A sum of squares for a multi-spin Ising model in a transverse field on an infinite decorated chain of three sites per cell

Each site has a spin ½ with Pauli matrices X, Y, Z, and a string is a product of these. H is the sum of h over all shifts of the site numbers by multiples of 3. Enclose the ground-state energy per cell, e₀, for
  (a) h = −4Z₁Z₂Z₅ − 4Z₂Z₄Z₅ − 4Z₂Z₅Z₆ − 3X₁ − 3X₂ − 3X₃
  (b) h = −4Z₁Z₂Z₅ − Z₂Z₄Z₅ − Z₂Z₅Z₆ − 2X₁ − 2X₂ − 5X₃

Bounds are rounded outwards (lower ones down, upper ones up). Unless stated otherwise, percentages come from the rounded numbers as printed.

(a) Giving each term its own lowest eigenvalue, e₀ ≥ −21. The aim is to write the energy as a constant plus squares A†A, whose means cannot be negative. H is unchanged by shifts. Average the ground state over them, and write ≃ between operators that then have equal means. In A†A, two strings with real coefficients leave a cross term only if they commute, and a relative factor i reverses that. Take
  A₁ = 3 − 8X₅ + X₇ − 2iY₁Z₂Z₅ − 8iZ₂Z₄Y₅ − 3iZ₂Z₅Y₆
    A₁†A₁ = 151 − 48X₅ + 6X₇ − 16X₅X₇ + 32Y₁Z₂Y₅ − 128Z₂Z₄Z₅ + 48Z₂Y₅Y₆ + 12Y₁Y₆ ≃ 151 − 48X₂ + 6X₁ − 16X₂X₄ + 32Y₁Z₂Y₅ − 128Z₂Z₄Z₅ + 48Z₂Y₅Y₆ + 12Y₁Y₆
  A₂ = 8 − 5Z₁Z₂Z₅ − 5Z₂Z₅Z₆ − 2X₅ + 2iY₁Z₂Z₅ + 3iZ₂Z₅Y₆
    A₂†A₂ = 131 − 80Z₁Z₂Z₅ − 80Z₂Z₅Z₆ − 32X₅ + 50Z₁Z₆ − 20X₁ − 30X₆ − 8Y₁Z₂Y₅ − 12Z₂Y₅Y₆ + 12Y₁Y₆ ≃ 131 − 80Z₁Z₂Z₅ − 80Z₂Z₅Z₆ − 32X₂ + 50Z₁Z₆ − 20X₁ − 30X₃ − 8Y₁Z₂Y₅ − 12Z₂Y₅Y₆ + 12Y₁Y₆
  A₃ = 3 − 4Z₂Z₄Z₅ + iY₂Z₄Z₅ + iZ₂Y₄Z₅
    A₃†A₃ = 27 − 24Z₂Z₄Z₅ − 8X₂ − 8X₄ + 2X₂X₄ ≃ 27 − 24Z₂Z₄Z₅ − 8X₂ − 8X₁ + 2X₂X₄
  A₄ = 10Z₁ − 10Z₆ − 5iY₁ + 6iY₆
    A₄†A₄ = 261 − 200Z₁Z₆ − 100X₁ − 120X₆ − 60Y₁Y₆ ≃ 261 − 200Z₁Z₆ − 100X₁ − 120X₃ − 60Y₁Y₆
Let W = A₁†A₁ + 4A₂†A₂ + 8A₃†A₃ + A₄†A₄, and compare it with the energy term by term:
operator | coefficient in W | in 80h
Z₁Z₂Z₅ | 4·(−80) = −320 | −320
Z₂Z₄Z₅ | −128 + 8·(−24) = −320 | −320
Z₂Z₅Z₆ | 4·(−80) = −320 | −320
X₁ | 6 + 4·(−20) + 8·(−8) − 100 = −238 | −240
X₂ | −48 + 4·(−32) + 8·(−8) = −240 | −240
X₃ | 4·(−30) − 120 = −240 | −240
X₂X₄ | −16 + 8·2 = 0 | 0
Y₁Z₂Y₅ | 32 + 4·(−8) = 0 | 0
Z₂Y₅Y₆ | 48 + 4·(−12) = 0 | 0
Y₁Y₆ | 12 + 4·12 − 60 = 0 | 0
Z₁Z₆ | 4·50 − 200 = 0 | 0
1 | 151 + 4·131 + 8·27 + 261 = 1152 | 0
So 80h ≃ W − 1152 − 2X₁. As ⟨W⟩ ≥ 0 and no string's mean exceeds 1 in size, e₀ ≥ (−1152 − 2)/80 = −14.425.

For an upper bound, take these blocks side by side (unnormalized, with Z = 1 on ↑), repeated every three sites:
  5|↑↓⟩ + |↓↓⟩ on sites 1 and 5, with ⟨X₁⟩ = 5/13, ⟨Z₁⟩ = 12/13, ⟨X₅⟩ = 0, ⟨Z₅⟩ = −1, ⟨Z₁Z₅⟩ = −12/13
  3|↑⟩ + |↓⟩ on site 3, with ⟨X₃⟩ = 3/5, ⟨Z₃⟩ = 4/5
A term's mean is the product of its parts' means in the blocks. This gives ⟨h⟩ = −4·(−12/13)·(−1) − 4·(−1)·(12/13)·(−1) − 4·(−1)·(−1)·(4/5) − 3·(5/13) − 3·(3/5) = −176/13 ≤ −13.5384.

Hence −14.425 ≤ e₀ ≤ −13.5384, a gap of 6.5% of the trial energy's depth below the spectrum's mean (at 0). A ring of 12 sites gives −13.784 (uncertified). Of the unrounded lower bound's slack in that ring, in shares rounded to add up, the squares in turn hold 51%, 21%, 18%, 8%, and the leftover terms 2%.

(b) Term by term, e₀ ≥ −15. Average as before. Take
  A₁ = 2X₁ − 3X₅ − 2iZ₂Z₄Y₅ + Z₁Z₄
    A₁†A₁ = 18 − 12X₁X₅ − 12Z₂Z₄Z₅ − 6Z₁Z₄X₅
  A₂ = 10 − 8Z₁Z₂Z₅ − 4X₁ − 4X₅ − iZ₂Z₄Y₅
    A₂†A₂ = 197 − 160Z₁Z₂Z₅ − 80X₁ − 80X₅ + 16Z₁Z₄X₅ + 32X₁X₅ − 8Z₂Z₄Z₅ ≃ 197 − 160Z₁Z₂Z₅ − 80X₁ − 80X₂ + 16Z₁Z₄X₅ + 32X₁X₅ − 8Z₂Z₄Z₅
  A₃ = 5 − Z₂Z₅Z₆ − 5X₆
    A₃² = 51 − 10Z₂Z₅Z₆ − 50X₆ ≃ 51 − 10Z₂Z₅Z₆ − 50X₃
Let W = 8A₁†A₁ + 3A₂†A₂ + 12A₃²:
operator | in W | in 120h
Z₁Z₂Z₅ | 3·(−160) = −480 | −480
Z₂Z₄Z₅ | 8·(−12) + 3·(−8) = −120 | −120
Z₂Z₅Z₆ | 12·(−10) = −120 | −120
X₁ | 3·(−80) = −240 | −240
X₂ | 3·(−80) = −240 | −240
X₃ | 12·(−50) = −600 | −600
X₁X₅ | 8·(−12) + 3·32 = 0 | 0
Z₁Z₄X₅ | 8·(−6) + 3·16 = 0 | 0
1 | 8·18 + 3·197 + 12·51 = 1347 | 0
So 120h ≃ W − 1347. As ⟨W⟩ ≥ 0, e₀ ≥ −11.225.

For an upper bound, take these blocks side by side, repeated every three sites:
  5|↑⟩ + |↓⟩ on site 1, with ⟨X₁⟩ = 5/13, ⟨Z₁⟩ = 12/13
  7|↑⟩ + |↓⟩ on site 2, with ⟨X₂⟩ = 7/25, ⟨Z₂⟩ = 24/25
  5|↑⟩ + 4|↓⟩ on site 3, with ⟨X₃⟩ = 40/41, ⟨Z₃⟩ = 9/41
This gives ⟨h⟩ = −4·(12/13)·(24/25)·(24/25) − (24/25)·(12/13)·(24/25) − (24/25)·(24/25)·(9/41) − 2·(5/13) − 2·(7/25) − 5·(40/41) ≤ −10.6631.

Hence −11.225 ≤ e₀ ≤ −10.6631, a gap of 5.3% of the trial energy's depth below the spectrum's mean (at 0). A ring of 12 sites gives −10.801. The squares hold 65%, 33%, 2%.